Ground-state bootstrap of a soft mode with two components

On the whole of ℝ², with ħ = 1, H = ½(p_x² + p_y²) + V and
  V = 0.5(x² + y²) + 0.1(x² + y²)² + 0.5x²y² − 3xy.
Bound the ground energy E₀ on both sides.

Bounds, including derived ones, are rounded outwards (lower ones down, upper ones up). Widths and growth factors come from the printed numbers, and keep two significant digits.

Expanded, V = 0.1x⁴ + 0.7x²y² + 0.1y⁴ + 0.5x² − 3xy + 0.5y². The ground state is invariant under (x, y) → (−x, −y) and (x, y) → (y, x). The partial derivatives of V are
  V_x = 0.4x³ + 1.4xy² + x − 3y
  V_y = 1.4x²y + 0.4y³ − 3x + y
Stationarity, ⟨[H, O]⟩ = 0, gives
  O = xp_x: ⟨p_x²⟩ = 0.4⟨x⁴⟩ + 1.4⟨x²y²⟩ + ⟨x²⟩ − 3⟨xy⟩
So E₀ = ⟨ε⟩, with ε = 0.3x⁴ + 2.1x²y² + 0.3y⁴ + x² − 6xy + y².

Every state has ⟨O†O⟩ ≥ 0, and the ground state also has ⟨O†[H, O]⟩ ≥ 0, as O cannot lower its energy. For O = ∂_x + W, with a polynomial W, these are ⟨P⟩ ≥ 0 and ⟨N⟩ ≥ 0, where
  P = xV_x + W² − W_x, N = ½V_xx − 2WV_x + 0.5|∇W|², and likewise in the other variables.

From below:
  O = ∂_x + 1.1x − 0.9y: P₁ = 0.4x⁴ + 1.4x²y² + 2.21x² − 4.98xy + 0.81y² − 1.1
  O = ∂_y − 0.9x + 1.1y: P₂ = 1.4x²y² + 0.4y⁴ + 0.81x² − 4.98xy + 2.21y² − 1.1
  ε − 0.5P₁ − 0.5P₂ = 0.1x⁴ + 0.7x²y² + 0.1y⁴ − 0.51x² − 1.02xy − 0.51y² + 1.1
This equals −0.1 + vᵀGv, where the positive pivots of G's Gaussian elimination show that it is a sum of squares:
  v = (y², xy, x², 1), G = [0.1, 0, 0.097, −0.255; 0, 0.506, 0, −0.51; 0.097, 0, 0.1, −0.255; −0.255, −0.51, −0.255, 1.2], pivots ≈ 0.10, 0.51, 0.0059, 0.026
Hence E₀ ≥ −0.1.

From above:
  O = ∂_x + 1.2x − 0.2y: N₃ = −0.96x⁴ + 0.16x³y − 3.36x²y² + 0.56xy³ − 1.8x² + 7.6xy − 0.5y² + 1.24
  O = ∂_y − 0.2x + 1.2y: N₄ = 0.56x³y − 3.36x²y² + 0.16xy³ − 0.96y⁴ − 0.5x² + 7.6xy − 1.8y² + 1.24
  −ε − 0.38N₃ − 0.38N₄ = 0.0648x⁴ − 0.2736x³y + 0.4536x²y² − 0.2736xy³ + 0.0648y⁴ − 0.126x² + 0.224xy − 0.126y² − 0.9424
This equals −1.03 + vᵀGv:
  v = (y², xy, x², 1), G = [0.0648, −0.1368, 0.064, −0.063; −0.1368, 0.3256, −0.1368, 0.112; 0.064, −0.1368, 0.0648, −0.063; −0.063, 0.112, −0.063, 0.0876], pivots ≈ 0.065, 0.037, 0.0015, 0.012
Hence E₀ ≤ 1.03.

Give weight 1 to x and y and weight 2 to each momentum. Both conditions, for all O up to a total weight, and stationarity, for products of two such O, form a semidefinite program in the moments. Its least and greatest ⟨H⟩ bound E₀, and its duals are checked exactly. The width between the bounds is relative to the zero-point energy, E₀ − min V ≈ 1.75.

constraints | free moments | lower | upper | width | seconds
⟨V⟩ with position moments only | 5 | −1.1112 | none | — | 0.02
weight 2, without ⟨O†[H, O]⟩ ≥ 0 | 5 | −0.08 | none | — | 0.02
weight 2 (8 operators) | 5 | −0.08 | 0.88 | 0.55 | 0.03
weight 3 (16 operators) | 10 | 0.584 | 0.85 | 0.15 | 0.06
weight 4 (30 operators) | 16 | 0.6426 | 0.737 | 0.054 | 0.09
weight 5 (50 operators) | 25 | 0.643771 | 0.659 | 0.0087 | 0.3
weight 6 (80 operators) | 35 | 0.64380110 | 0.64397 | 9.7×10⁻⁵ | 0.9
weight 7 (120 operators) | 49 | 0.64380203 | 0.64380221 | 1.0×10⁻⁷ | 3

Trial states give E₀ ≤ 0.82 (Hartree product) and E₀ ≤ 0.64380206 (44 oscillator states a variable). The bootstrap's upper bound passes the first at weight 4.

With constraints left out at weight 6, each bound's distance from the opposite end of the best interval, [0.64380203, 0.64380206], grows by the factor in brackets:

restriction | lower | upper
momenta appear in no product | 0.544 (×1.0×10⁵) | 0.86 (×1300)
no product of two momenta | 0.643729 (×76) | 0.717 (×440)
⟨O†O⟩ only without momenta | 0.6437928 (×9.6) | 0.6460 (×13)
⟨O†[H, O]⟩ ≥ 0 only to weight 5, stationarity kept | 0.643771 (×32) | 0.659 (×90)
⟨O†O⟩ only to weight 5 | 0.6437979 (×4.3) | 0.6449 (×6.5)

The same constraints bound other means. The further columns are uncertified.

mean of | certified at weight 6 | a loose optimum at weight 2, without ⟨O†[H, O]⟩ ≥ 0 | Hartree product state
x² | [0.82344, 0.82354] | 1.276 | 1.00
xy | [0.58718, 0.58728] | 1.03 | 0.73
x⁴ | [1.45647, 1.45673] | 2.205 | 1.87
p_x² | [0.74190, 0.74207] | 0.55 | 0.94

The loose optimum has ⟨x⁴⟩/⟨x²⟩² = 1.35, while the true ratio is in [2.147, 2.149]. The variance of x is at least 0.823, so the dipole sum rule makes its polarizability at least 4 × 0.823² ≥ 2.709. The harmonic approximation min V + ½Σω, with min V ≈ −1.111 and ω ≈ 1.94, 2, gives 0.859, which is provably too high.